Building a superpotential for a sum of two powers, one function at a time

In the continuum in three dimensions, H = −∇² + V(r) (ħ = 1, mass ½), with V(r) = r − 4/r. Bound the lowest level E with ℓ = 0 and with ℓ = 1 by factorizing H. Errors are relative to the kinetic energy.

Bounds are rounded outwards (lower ones down, upper ones up). Errors come from the printed numbers, unless stated otherwise; those marked "under" are worst cases, rounded up.

For ℓ = 0 and any φ(r), let A = d/dr − 1/r + φ. On reduced radial functions H = A†A + L, where L = V + φ′ + 2φ/r − φ², so E ≥ inf L (Barta), as A†A ≥ 0. If the solution of Au = 0 has a finite norm and energy, it gives the upper bound ⟨L⟩. Maximizing inf L is a convex problem. Of 32 candidate terms, each step adds the one that does best and can be rounded and proved in interval arithmetic, with near ties going to the shorter formula. A few of the others, picked by rank, are compared with it, using unrounded and uncertified optima. The tables give each step's bounds, L at a few radii, and the time to round and prove the lower bound. Errors are measured from the middle of the node count's interval.

1. Alone, a constant leaves an error of 5.0%. Using 1/(2 + r) instead would make it 4.8 times as large, and using e^(−0.5r) instead would make it 5.6 times as large. With φ = 2.1, L = 0.2/r − 4.41 + r ≥ −3.52, tightest at r ≈ 0.45. Here u = r exp(−2.1r).
2. Adding √(2 + r) removes 96% of the error. That gain would be 96% as large with r/√(4 + r²), 81% with 1/(2 + r) and under 1% with 1/r. With φ = 1.02 + 0.693√(2 + r), L = −1.96/r − 2.000898 + 0.519751r + 1.386√(2 + r)/r − 1.41372√(2 + r) + 0.3465/√(2 + r) ≥ −3.2959, tightest at r ≈ 0.66. Here u = r exp(−1.02r − 0.462(2 + r)^(3/2)).
3. Adding r e^(−0.5r) removes 99% of the error. That gain would be 99% as large with e^(−r), 86% with r/√(1 + r²) and 41% with 1/r. With φ = 0.8815 + 0.7909√(2 + r) − 0.04174r e^(−0.5r), L = −2.237/r − 2.02808787 + 0.37447719r + 1.5818√(2 + r)/r − 1.3943567√(2 + r) + 0.39545/√(2 + r) + 0.066024332r√(2 + r)e^(−0.5r) − 0.12522e^(−0.5r) + 0.09445762r e^(−0.5r) − 0.0017422276r²e^(−r) ≥ −3.287679, tightest at r ≈ 0.50.

A validated node count gives −3.28757841 < E < −3.28757840, with a kinetic energy near 4.65.
step | lower | error | upper | error | L(0.08) | L(0.31) | L(0.62) | L(1.1) | L(2) | time
1 | −3.52 | 5.0% | −3.275 | 0.27% | −1.83 | −3.45 | −3.47 | −3.13 | −2.31 | 5 ms
2 | −3.2959 | 0.18% | −3.287544 | 0.00074% | −3.2715 | −3.2878 | −3.2957 | −3.2848 | −3.2096 | 40 ms
3 | −3.287679 | 0.0022% | −3.287578396 | under 4×10⁻⁷% | −3.286840 | −3.287574 | −3.287658 | −3.287581 | −3.287177 | 90 ms

Refitting without one term multiplies the final unrounded error by over 500000 (a constant), 690 (√(2 + r)) and 86 (r e^(−0.5r)).

For ℓ = 1, L = V + φ′ + 4φ/r − φ².

1. Alone, √(2 + r) leaves an error of 3.4%. Using a constant instead would make it 3.8 times as large, and using 1/(5 + r) instead would make it 6.8 times as large. With φ = 0.8√(2 + r), L = −4/r − 1.28 + 0.36r + 3.2√(2 + r)/r + 0.4/√(2 + r) ≥ 0.797, tightest at r ≈ 1.5. Here u = r² exp(−8(2 + r)^(3/2)/15).
2. Adding r/√(25 + r²) removes 98% of the error. That gain would be 99% as large with e^(−0.2r). With φ = 0.7114√(2 + r) + 0.549r/√(25 + r²), L = −4/r − 1.01217992 + 0.49391004r + 2.8456√(2 + r)/r − 0.7811172r√(2 + r)/√(25 + r²) + 0.3557/√(2 + r) + 2.745/√(25 + r²) − 0.301401r²/(25 + r²) − 0.549r²/(25 + r²)^(3/2) ≥ 0.8728, tightest at r ≈ 0.84 and 2.0. Here u = r² exp(−3557(2 + r)^(3/2)/7500 − 0.549√(25 + r²)).
3. Adding a constant removes 79% of the error. That gain would be 57% as large with r e^(−r²). With φ = 0.98√(2 + r) + 0.144r/√(25 + r²) − 0.38589, L = −5.54356/r − 2.0697110921 + 0.0396r + 3.92√(2 + r)/r + 0.7563444√(2 + r) − 0.28224r√(2 + r)/√(25 + r²) + 0.49/√(2 + r) + 0.72/√(25 + r²) + 0.11113632r/√(25 + r²) − 0.020736r²/(25 + r²) − 0.144r²/(25 + r²)^(3/2) ≥ 0.87411, tightest at r ≈ 0.85 and 1.7.

A validated node count gives 0.87444863 < E < 0.87444864, with a kinetic energy near 2.30.
step | lower | error | upper | error | L(0.4) | L(0.95) | L(1.5) | L(2.2) | L(4) | time
1 | 0.797 | 3.4% | 0.8766 | 0.094% | 1.516 | 0.870 | 0.798 | 0.870 | 1.283 | 10 ms
2 | 0.8728 | 0.072% | 0.8744574 | 0.00038% | 0.8841 | 0.8730 | 0.8736 | 0.8732 | 0.9336 | 50 ms
3 | 0.87411 | 0.015% | 0.87444926 | 0.000027% | 0.87456 | 0.87414 | 0.87413 | 0.87436 | 0.8891 | 80 ms

At step 2 the dual optimum (uncertified), the lowest-energy distribution that these terms can't rule out, puts probabilities 0.363 and 0.637 at r ≈ 0.832 and 2.02. Its ⟨r⟩ ≈ 1.59 and ⟨V⟩ ≈ −1.42 compare with the true 1.59 and −1.43.

These factorizations alone put the excitation energy between 4.16168 and 4.16213.